Replacing the long-range repulsion in an acyclic C₁₀H₁₂ hydrocarbon by a short-range lower bound

The molecule is C₁₀H₁₂, with the SMILES C=CC=CC=CC(=C)C=C. Its 10 carbons, numbered in that order, have one π orbital each, and the nine bonds are 1–2–…–8, 9–10 and 7–9. The Hamiltonian is H = −t Σ hᵢⱼ + U Σ nᵢ↑nᵢ↓ + Σ Vᵢⱼ(nᵢ − 1)(nⱼ − 1), where hᵢⱼ = Σσ (c†ᵢσ cⱼσ + h.c.) hops along a bond. Here t = 2.4 eV and U = 11.26 eV. The geometry is idealized as flat, with bonds of 1.4 Å and 120° angles; 1–2–3–4, 2–3–4–5, 3–4–5–6, 4–5–6–7, 5–6–7–9 and 6–7–9–10 are trans. The last sum has each pair of atoms once. At r Å apart, Vᵢⱼ is Ohno's form U/√(1 + (Ur/14.4)²) rounded to 0.01 eV, which at the shortest distances gives 7.59 eV at 1.40 Å, 5.25 eV at 2.425 Å and 4.68 eV at 2.80 Å.

E₀ is the lowest energy of this finite Pariser–Parr–Pople model with 10 π electrons. How much of the repulsion can a short-range model keep, while staying below it as an operator?

Bounds are rounded outwards (lower ones down, upper ones up), and the uniform repulsion W is rounded down. Errors come from the printed numbers.

Up to one-body terms the repulsion is ½Σᵢⱼ Vᵢⱼnᵢnⱼ, with Vᵢᵢ = U. Some of its rows are:
atom 1: 11.26, 7.59, 5.25, 3.67, 2.87, 2.31, 1.95, 1.92, 1.67, 1.47
atom 2: 7.59, 11.26, 7.59, 5.25, 3.67, 2.87, 2.31, 2.20, 1.95, 1.67
atom 3: 5.25, 7.59, 11.26, 7.59, 5.25, 3.67, 2.87, 2.77, 2.31, 1.95
atom 4: 3.67, 5.25, 7.59, 11.26, 7.59, 5.25, 3.67, 3.28, 2.87, 2.31
atom 5: 2.87, 3.67, 5.25, 7.59, 11.26, 7.59, 5.25, 4.68, 3.67, 2.87
atom 6: 2.31, 2.87, 3.67, 5.25, 7.59, 11.26, 7.59, 5.25, 5.25, 3.67
atom 7: 1.95, 2.31, 2.87, 3.67, 5.25, 7.59, 11.26, 7.59, 7.59, 5.25
atom 8: 1.92, 2.20, 2.77, 3.28, 4.68, 5.25, 7.59, 11.26, 5.25, 4.68

Put xᵢ = nᵢ − 1, so that Σxᵢ = 0; all eigenvalues below are on such neutral vectors. If V − W is positive semidefinite on them, dropping ½x·(V − W)x can only lower the energy. This is Onsager's argument, and it leaves the repulsion W and a one-body potential. The simpler model's ground state, tried in the full H, also gives an upper bound. A uniform on-site W can be as large as V's least eigenvalue, 2.016 eV, whose charge pattern is (0.01, 0.02, 0.02, −0.09, 0.27, −0.42, 0.68, −0.30, −0.38, 0.19). With W = 2.01 eV, the dropped term's mean in H's numerical ground state is spread over V's eigenvectors as follows.

eigenvalue v | ⟨x²⟩ along it | ½(v − 2.01)⟨x²⟩
2.016 | 0.6873 | 0.002
2.447 | 0.6500 | 0.142
2.743 | 0.5696 | 0.209
3.470 | 0.5317 | 0.388
4.730 | 0.4765 | 0.648
6.031 | 0.2618 | 0.526
7.796 | 0.1569 | 0.454
12.274 | 0.0982 | 0.504
21.560 | 0.0390 | 0.381

A small semidefinite program then chooses, for each of three ranges, a W that is positive semidefinite on neutral vectors and makes that mean nearly least, and V − W ⪰ 0 is checked exactly after rounding. The table has each entry where some W isn't 0.

atom or pair | V | W on-site | W up to one bond | W up to two bonds
1 | 11.26 | 6.06 | 7.44 | 9.05
2 | 11.26 | 0.52 | 4.51 | 7.50
3 | 11.26 | 3.21 | 2.57 | 6.47
4 | 11.26 | 2.15 | 4.65 | 5.24
5 | 11.26 | 1.61 | 3.20 | 5.33
6 | 11.26 | 3.40 | 2.35 | 5.58
7 | 11.26 | −0.04 | 5.17 | 5.06
8 | 11.26 | 3.87 | 6.68 | 4.96
9 | 11.26 | 2.34 | 3.53 | 6.81
10 | 11.26 | 3.99 | 4.70 | 7.27
1–2 | 7.59 | 0 | 2.59 | 4.67
2–3 | 7.59 | 0 | 0.44 | 3.44
3–4 | 7.59 | 0 | 0.71 | 2.36
4–5 | 7.59 | 0 | 1.34 | 2.22
5–6 | 7.59 | 0 | −0.04 | 2.09
6–7 | 7.59 | 0 | 1.25 | 1.97
7–8 | 7.59 | 0 | 2.42 | 1.49
7–9 | 7.59 | 0 | 1.37 | 2.50
9–10 | 7.59 | 0 | 0.86 | 3.48
1–3 | 5.25 | 0 | 0 | 1.96
2–4 | 5.25 | 0 | 0 | 0.66
3–5 | 5.25 | 0 | 0 | 0.73
4–6 | 5.25 | 0 | 0 | 0.78
5–7 | 5.25 | 0 | 0 | 0.29
6–8 | 5.25 | 0 | 0 | −0.23
6–9 | 5.25 | 0 | 0 | 0.87
7–10 | 5.25 | 0 | 0 | 0.78
8–9 | 5.25 | 0 | 0 | 0.10

Each interacting model's energy is certified by Barta's inequality in Lieb's cone of spin-reflection-positive states, in about 0.1 s. The best determinant found, which breaks spin symmetry with |n↑ − n↓| up to 0.49, gives −18.509 eV, which is 1.610 eV above the last row's upper bound. Errors are measured from that bound, as shares of this correlation energy.

W | largest eigenvalue of V − W | dropped term's mean in H's state | Σ⟨nᵢ↑nᵢ↓⟩ in the simpler model | E₀ ≥ | E₀ ≤ | lower bound's error
none (Hartree) | 21.56 | 6.743 | 2.50 | −28.651 | −18.035 | 530%
uniform on-site | 19.55 | 3.254 | 2.12 | −24.008 | −19.254 | 242%
on-site | 19.06 | 2.255 | 1.95 | −22.817 | −19.504 | 168%
up to one bond | 14.88 | 1.196 | 1.87 | −21.486 | −19.882 | 85%
up to two bonds | 9.17 | 0.447 | 1.79 | −20.598 | −20.080 | 30%
all of V | 0.00 | 0.000 | 1.74 | −20.120 | −20.119 | –

Cutting V off in the fluctuations x, while keeping the one-body potential, isn't safe. Taking U alone or U and the bonds' Vᵢⱼ as W leaves least eigenvalues of −9.24 and −10.04 eV in V − W, and gives energies of about −11.446 and −23.168 eV, the first of which is above E₀.